Lower bounds from spin-reflection positivity for a C₁₁H₁₁ radical with one hexagon in the Pariser–Parr–Pople model

The molecule is C₁₁H₁₁, with the SMILES [CH2]C=Cc1ccccc1C=C. Its 11 carbons, numbered in that order, have one π orbital each, and the 11 bonds are 1–2–…–11 and 4–9. The Hamiltonian is H = −t Σ hᵢⱼ + U Σ nᵢ↑nᵢ↓ + Σ Vᵢⱼ(nᵢ − 1)(nⱼ − 1), where hᵢⱼ = Σσ (c†ᵢσ cⱼσ + h.c.) hops along a bond. Here t = 2.4 eV and U = 11.26 eV. The geometry is idealized as flat, with bonds of 1.4 Å, regular rings, radial bonds from the rings and 120° angles in the chains; 1–2–3–4, 2–3–4–9 and 4–9–10–11 are trans. The last sum has each pair of atoms once. At r Å apart, Vᵢⱼ is Ohno's form U/√(1 + (Ur/14.4)²) rounded to 0.01 eV, which at the shortest distances gives 7.59 eV at 1.40 Å, 5.25 eV at 2.425 Å and 4.68 eV at 2.80 Å.

E(M) is the lowest energy of this finite lattice model with 11 π electrons and Sᶻ = M, that is, with total spin at least M. We certify these energies and the spin gap.

Bounds are rounded outwards (lower ones down, upper ones up), unless marked ≈. Differences and percentages come from the printed numbers, and errors marked < are rounded up.

Atoms 1, 3, 5, 7, 9 and 11 form one sublattice, against five in the other, and we start from half the difference, M = 1/2. Exchange particles and holes for the down spins, with a sign on one sublattice. A state becomes a 462×462 matrix W, indexed by the occupations a of six up electrons and b of six down holes. H acts as L(W) = TW + WT + D∘W, where T is the spinless hopping, ∘ multiplies entries, and D(a, b) = ½Σᵢⱼ Vᵢⱼ(aᵢ − bᵢ)(aⱼ − bⱼ) with Vᵢᵢ = 11.26 eV. Moving one electron from atom 1 to 2 costs D = 11.26 − 7.59 = 3.67 eV. The matrix V has no eigenvalue below 1.65 eV, so the cross term −a·Vb is minus a Gram matrix.

Replacing a Hermitian W by |W| can't raise that term and changes no other, so some lowest state has W₀ ⪰ 0 (Lieb). If W ≻ 0 and L(W) ⪰ eW, then E(1/2) tr(W₀W) = tr(W₀L(W)) ≥ e tr(W₀W). This matrix form of Barta's bound needs only 462×462 factorizations for 213,444 amplitudes. The Hückel levels are ±5.413, ±3.740, ±3.394, ±2.400, ±1.673 and 0 eV. W = 1 has L(W) = 2T, so the lowest six give e ≈ 2×(−16.620) = −33.240 eV. The best determinant found gives −22.42421 eV and a converged Lanczos vector −23.85036 eV. Errors below are measured from the latter, as shares of the correlation energy between the two, 1.42615 eV.

The matrix exp(−βT) is a projected spin-density-wave state, and multiplying its entries by exp(−gD), a Jastrow factor, keeps it positive (β and g are in 1/eV). With tr W² = 1 and δ = 10⁻⁷ added to the diagonal, the largest e and the Rayleigh quotient bracket E(1/2) (a dash is below −100):

β | g = 0 | g = 0.02 | g = 0.05 | g = 0.07 | g = 0.1
0.3 | [−32.1, −21.2] | [−26.2, −21.0] | [−25.6, −20.3] | [−25.9, −19.8] | [−26.4, −18.8]
0.5 | [–, −22.6] | [−70, −22.87] | [−27.3, −22.94] | [−24.75, −22.8] | [−25.3, −22.3]
0.7 | [–, −22.5] | [–, −23.02] | [−42, −23.43] | [−26.9, −23.49] | [−25.4, −23.33]
1.5 | [–, −22.0] | [–, −22.7] | [−73, −23.36] | [−56, −23.60] | [−43, −23.68]
3 | [–, −21.9] | [–, −22.6] | [–, −23.29] | [–, −23.54] | [–, −23.65]
10 | [–, −21.9] | [–, −22.6] | [–, −23.28] | [–, −23.53] | [–, −23.64]

The best lower bound here, at β = 0.5 and g = 0.07, errs by 63%, and the best upper bound, at β = 1.5 and g = 0.1, by 12%. The latter state's own lower bound is worse than that of W = 1. Lanczos vectors grown from W = 1 needn't be positive, so δ is tuned for their lower bounds.

steps | least eigenvalue of W | δ | E(1/2) ≥ | error | E(1/2) ≤ | error
4 | −0.04 | 0.1 | −27.94 | 287% | −18.856 | 350%
8 | −0.01 | 0.1 | −25.20 | 95% | −23.318 | 37%
12 | −0.008 | 0.1 | −26.76 | 204% | −23.795 | 3.9%
16 | −8×10⁻⁴ | 0.01 | −26.16 | 162% | −23.8453 | 0.35%
24 | −10⁻⁴ | 0.001 | −24.24 | 27% | −23.85028 | 0.0056%
32 | −8×10⁻⁶ | 10⁻⁴ | −23.877 | 1.9% | −23.85036 | <0.0008%

After 93 Lanczos steps, W's eigenvalues begin 0.933, 0.177, 0.168, 0.114 and 0.112, and three of the 462 are below 10⁻⁷. With δ = 10⁻⁹ it proves −23.85038 ≤ E(1/2) ≤ −23.85036 eV, in 2.8 s. Other sectors go the same way.

M | size of W | free electrons | E(M) ≥ | E(M) ≤ | E(M) − E(M − 1)
1/2 | 462 | −33.240 | −23.8504 | −23.8503 | –
3/2 | 330 | −29.894 | −21.1456 | −21.1455 | [2.7047, 2.7049]
5/2 | 165 | −25.094 | −17.3716 | −17.3715 | [3.7739, 3.7741]
7/2 | 55 | −18.306 | −12.5065 | −12.5064 | [4.8650, 4.8652]
9/2 | 11 | −10.826 | −7.3117 | −7.3116 | [5.1947, 5.1949]
11/2 | 1 | 0.000 | 0.0000 | 0.0000 | [7.3116, 7.3117]

So the ground state is a doublet, and the lowest state of higher spin is 2.7047 to 2.7049 eV above it, against 3.346 eV for free electrons.